The Hartree–Fock weight in triplet LiN, from energy moments

LiN has a bond of 1.86 Å, with z pointing from Li to N. Ĥ is the Coulomb Hamiltonian of 6 electrons (4 more are frozen) in 10 orbitals: 3σ² 4σ² 1π² of Hartree–Fock (ROHF) in cc-pVTZ, and the 6 virtual combinations with the largest summed exchange integrals with them. Its rounded integrals define a finite-basis problem, not the continuum one. Energies are in mEh, with totals counted from E(ROHF) = −61.829 Eh. The spin-averaged Fock levels are 3σ −826 (88% on N), 4σ −305 (96% on N), 1π −61 (95% on N), 5σ 2921, 2π 3136, 6σ 3235 and 1δ 3291. Percentages are uncertified weights of orbitals on atoms and, below, of vectors in excitations i → a of the ROHF determinant (only the largest are listed).

ψ is the lowest of 1746 ³A₂ states (in C₂v), with energy E₀. Bound w = |⟨Φ|ψ⟩|², for the ROHF determinant Φ, from its Lanczos coefficients a_k (diagonal) and b_k, which encode its energy moments, and a sharp floor under the second level. Bounds are rounded outwards. Widths are taken from the printed bounds; other table entries, intermediate steps and diagnostics use unrounded values.

As exceptions, (V/D)², the share of the variance and the share of the slack come from the printed numbers.

The second ³A₂ level (95% 4σ → 5σ), rounded down, is β = 2583. A verified Cholesky factorization of Ĥ − β plus a rank-one term proves that only ψ lies below it (this step needs the whole matrix, and is not timed below). So w is Φ's whole weight below 2583. These are the heaviest excitations in ψ, each with the norm V and mean energy D of its part of ĤΦ, and the first-order weight (V/D)² (all uncertified):
excitation | coupling V | energy D | (V/D)² | weight in ψ
3σ → 1δ | 196 | 3516 | 0.0031 | 0.0027
3σ 4σ → 1π 2π | 164 | 3485 | 0.0022 | 0.0019
4σ 1π → 2π 1δ | 186 | 6063 | 0.00094 | 0.00079
3σ → 5σ | 91 | 3211 | 0.00080 | 0.00066
4σ 1π → 2π 6σ | 153 | 6085 | 0.00063 | 0.00055

Their V² make up 53% of the variance, b₁² = 497.36². With a₁ = 0, Cantelli's inequality gives w ≥ 2583²/(2583² + 497.36²) ≈ 0.964. Next, a₂ = 5617.36, so the Ritz values are 2808.68 ∓ √(2808.68² + 497.36²) = −43.70 and 5661.06. As E₀ is below the first, averaging (Ĥ − 5661.06)² in Φ gives w ≤ (497.36² + 5661.06²)/5704.76² ≈ 0.9924 (Gauss). For the other side, the pivots of the Lanczos matrix minus β start from d₁ = −2583, with d₂ = 5617.36 − 2583 + 497.36²/2583 = 3130.1. Closing the chain with a* = β + b₂²/d₂ = 2583 + 1446.93²/3130.1 = 3251.9 makes β an eigenvalue, with the levels −49.2, 2583 and 6335.4 (Gauss–Radau) and the lowest eigenvector (1, −0.0988, 0.0433). No spectrum with these moments has less weight below β (Chebyshev–Markov–Stieltjes), so w ≥ 1/(1 + 0.0988² + 0.0433²) ≈ 0.9884.

Repeating this for 5 steps (9 ms to find a_k and b_k), the lowest levels also enclose E₀ (Lehmann, Ritz). The last column uses the uncertified w = 0.990319:
k | a_k | b_k | d_k | a* | E₀ ≥ | E₀ ≤ | w ≥ | w ≤ | width/(1 − w)
1 | 0 | 497 | −2583 | 2487 | −95.8 | 0 | 0.964 | 1 | 3.7
2 | 5617 | 1447 | 3130 | 3252 | −49.2 | −43.6 | 0.9884 | 0.9924 | 0.41
3 | 5632 | 2566 | 2380 | 5350 | −47.62 | −46.71 | 0.98975 | 0.99070 | 0.098
4 | 10599 | 2202 | 5249 | 3506 | −47.178 | −47.109 | 0.990254 | 0.990347 | 0.0096
5 | 10162 | 3301 | 6656 | 4220 | −47.1385 | −47.1308 | 0.990310 | 0.990323 | 0.0013

At k = 3, 60% of the slack is in the lower bound, whose spectrum puts 0.0038 at 2583. The true second level has no weight, and the heaviest excited levels have 0.0045 at 3627 (43% 3σ → 1δ), 0.00059 at 6187 (32% 4σ 1π → 2π 6σ) and 0.0015 at 6288 (34% 4σ 1π → 2π 1δ), uncertified. Lowering β to 1268 or 479 would leave w ≥ 0.9876 or 0.976. Knowing E₀ = −47.13 would give Eckart's w ≥ 2583/2630.13 ≈ 0.982, and Gordon's w ≤ 1/(1 + (47.13/497.36)²) ≈ 0.992, and then [0.98988, 0.99037] at k = 2, [0.990237, 0.990322] at k = 3 and [0.9903131, 0.9903191] at k = 4.

Varying Li–N, with new orbitals each time:
Li–N | b₁ | a₂ | b₂ | β | w ≥ (Cantelli) | w at k = 2 | w later | heaviest excitation
1.60 Å | 503 | 5676 | 1446 | 2696 | 0.966 | [0.9887, 0.9924] | [0.9887, 0.9924] at k = 2 | 0.27% 3σ → 1δ
1.86 Å | 497 | 5617 | 1447 | 2583 | 0.964 | [0.9884, 0.9924] | [0.9884, 0.9924] at k = 2 | 0.27% 3σ → 1δ
2.20 Å | 496 | 5588 | 1468 | 2475 | 0.961 | [0.9880, 0.9924] | [0.9880, 0.9924] at k = 2 | 0.28% 3σ → 1δ
2.50 Å | 500 | 5563 | 1488 | 2325 | 0.955 | [0.9872, 0.9922] | [0.9872, 0.9922] at k = 2 | 0.29% 3σ → 1δ
3.00 Å | 512 | 5309 | 1552 | 1566 | 0.903 | [0.979, 0.991] | [0.9859, 0.9888] at k = 3 | 0.29% 3σ → 1δ